The spectral gap from a supersymmetric partner

(a) On the line let W = x³/4 + 2x|x| + 3x and H₋ = −d²/dx² + W² − W′. Bound the gap Δ above its ground state.
(b) As in (a), with W = 3x³/2 + 2x|x| + 3x.
(c) As in (a), with W = 2x³ + 2x|x| + 3x.

Bounds are rounded outwards (lower ones down, upper ones up). Percentages come from the rounded numbers as printed.

(a) With Q = d/dx + W, H₋ = Q†Q annihilates the normalizable exp(−∫W). QQ† has the same spectrum without that zero, so Δ is the lowest level of H = QQ† = −d²/dx² + V, with V = W² + W′. V and its ground state are even, so only x > 0 is written. For x > 0, V = x⁶/16 + x⁵ + 11x⁴/2 + 12x³ + 39x²/4 + 4x + 3.

As H = H₋ + 2W′ and
  2W′ − 6 = 3x²/2 + 8x ≥ 0
the Bakry–Émery bound is Δ ≥ 6.

For real w(x), integrating ‖ψ′ + wψ‖² by parts gives H = A†A + U, with A = d/dx + w and U = V + w′ − w² (w(0) = 0 leaves no boundary term). As A†A ≥ 0, Δ ≥ inf U, and a number lies under U if the difference can be written with no negative term.

With w = ax, U = x⁶/16 + x⁵ + 11x⁴/2 + 12x³ + (39/4 − a²)x² + 4x + a + 3, and inf U is largest near a = 5.02. For w = 101x/20,
  w′ = 101/20 and w² = 10201x²/400
  U = x⁶/16 + x⁵ + 11x⁴/2 + 12x³ − 6301x²/400 + 4x + 161/20
  U − 159/20 = (x − 1/2)²(x⁴/16 + 19x³/25 + 579x²/100 + 88x/5 + 2/5) + 121x⁵/400 + 727x⁴/1600 ≥ 0
so Δ ≥ 159/20 = 7.95.

No orthogonality is needed for an upper bound on the partner. The state ψ = e^(−a²x²/2) has ⟨xⁿ⁺²⟩/⟨xⁿ⟩ = (n + 1)/(2a²) and ⟨x⟩ = 1/(√π·a), and kinetic energy a²/2. So ⟨H⟩ = a²/2 + 15/(128a⁶) + 2/(√π·a⁵) + 33/(8a⁴) + 12/(√π·a³) + 39/(8a²) + 4/(√π·a) + 3, which has a minimum near a = 2.29, and a = 9/4 gives Δ ≤ 81/32 + 160/177147 + 2048/(59049√π) + 352/2187 + 256/(243√π) + 26/27 + 16/(9√π) + 3 < 8.2731.

So 7.9500 ≤ Δ ≤ 8.2731, a gap of 3.9% of Δ itself. Numerically (uncertified) Δ ≈ 8.26538. On the same scale the lower bounds 6.0000 and 7.9500 miss it by 27% and 3.8%, and the upper by 0.093%.

(b) For x > 0, V = 9x⁶/4 + 6x⁵ + 13x⁴ + 12x³ + 27x²/2 + 4x + 3.

As H = H₋ + 2W′ and
  2W′ − 6 = 9x² + 8x ≥ 0
the Bakry–Émery bound is Δ ≥ 6.

With w = ax, U = 9x⁶/4 + 6x⁵ + 13x⁴ + 12x³ + (27/2 − a²)x² + 4x + a + 3, and inf U is largest near a = 5.55. For w = 111x/20,
  w′ = 111/20 and w² = 12321x²/400
  U = 9x⁶/4 + 6x⁵ + 13x⁴ + 12x³ − 6921x²/400 + 4x + 171/20
  U − 427/50 = (x − 2/5)²(9x⁴/4 + 445x³/64 + 577x²/32 + 405x/16 + 1/16) + 271x⁵/320 + 137x⁴/800 ≥ 0
so Δ ≥ 427/50 = 8.54.

With w = kx³ + bx² + ax, U = (9/4 − k²)x⁶ + (6 − 2bk)x⁵ + (−2ak − b² + 13)x⁴ + (12 − 2ab)x³ + (−a² + 3k + 27/2)x² + (2b + 4)x + a + 3, and inf U is largest near a = 5.69, b = −0.468 and k = 1.50. For w = 3x³/2 − 3x²/5 + 57x/10,
  w′ = 9x²/2 − 6x/5 + 57/10 and w² = 9x⁶/4 − 9x⁵/5 + 873x⁴/50 − 171x³/25 + 3249x²/100
  U = 39x⁵/5 − 223x⁴/50 + 471x³/25 − 1449x²/100 + 14x/5 + 87/10
  U − 433/50 = (x − 2/5)²(39x³/5 + 13x²/8 + 75x/4 + 1/4) + 31x⁴/200 + 71x³/500 ≥ 0
so Δ ≥ 433/50 = 8.66.

The state ψ = e^(−a²x²/2) has ⟨xⁿ⁺²⟩/⟨xⁿ⟩ = (n + 1)/(2a²) and ⟨x⟩ = 1/(√π·a), and kinetic energy a²/2. So ⟨H⟩ = a²/2 + 135/(32a⁶) + 12/(√π·a⁵) + 39/(4a⁴) + 12/(√π·a³) + 27/(4a²) + 4/(√π·a) + 3, which has a minimum near a = 2.46, and a = 5/2 gives Δ ≤ 25/8 + 54/3125 + 384/(3125√π) + 156/625 + 96/(125√π) + 27/25 + 8/(5√π) + 3 < 8.878.

So 8.660 ≤ Δ ≤ 8.878, a gap of 2.5% of Δ itself. Numerically (uncertified) Δ ≈ 8.8618. On the same scale the lower bounds 6.000, 8.540 and 8.660 miss it by 32%, 3.6% and 2.3%, and the upper by 0.18%.

(c) For x > 0, V = 4x⁶ + 8x⁵ + 16x⁴ + 12x³ + 15x² + 4x + 3.

As H = H₋ + 2W′ and
  2W′ − 6 = 12x² + 8x ≥ 0
the Bakry–Émery bound is Δ ≥ 6.

With w = ax, U = 4x⁶ + 8x⁵ + 16x⁴ + 12x³ + (15 − a²)x² + 4x + a + 3, and inf U is largest near a = 5.74. For w = 29x/5,
  w′ = 29/5 and w² = 841x²/25
  U = 4x⁶ + 8x⁵ + 16x⁴ + 12x³ − 466x²/25 + 4x + 44/5
  U − 26/3 = (x − 2/5)²(4x⁴ + 56x³/5 + 193x²/8 + 175x/6 + 5/6) + 39x⁴/200 + 128x³/375 ≥ 0
so Δ ≥ 26/3 > 8.666.

With w = bx³ + ax, U = (4 − b²)x⁶ + 8x⁵ + (16 − 2ab)x⁴ + 12x³ + (−a² + 3b + 15)x² + 4x + a + 3, and inf U is largest near a = 5.85 and b = 1.54. For w = 3x³/2 + 35x/6,
  w′ = 9x²/2 + 35/6 and w² = 9x⁶/4 + 35x⁴/2 + 1225x²/36
  U = 7x⁶/4 + 8x⁵ − 3x⁴/2 + 12x³ − 523x²/36 + 4x + 53/6
  U − 353/40 = (x − 1/2)²(7x⁴/4 + 388x³/45 + 283x²/45 + 242x/15 + 1/30) + 203x⁵/180 + 19x⁴/48 ≥ 0
so Δ ≥ 353/40 = 8.825.

The state ψ = e^(−a²x²/2) has ⟨xⁿ⁺²⟩/⟨xⁿ⟩ = (n + 1)/(2a²) and ⟨x⟩ = 1/(√π·a), and kinetic energy a²/2. So ⟨H⟩ = a²/2 + 15/(2a⁶) + 16/(√π·a⁵) + 12/a⁴ + 12/(√π·a³) + 15/(2a²) + 4/(√π·a) + 3, which has a minimum near a = 2.52, and a = 5/2 gives Δ ≤ 25/8 + 96/3125 + 512/(3125√π) + 192/625 + 96/(125√π) + 6/5 + 8/(5√π) + 3 < 9.092.

So 8.825 ≤ Δ ≤ 9.092, a gap of 2.9% of Δ itself. Numerically (uncertified) Δ ≈ 9.0755. On the same scale the lower bounds 6.000, 8.666 and 8.825 miss it by 34%, 4.5% and 2.8%, and the upper by 0.18%.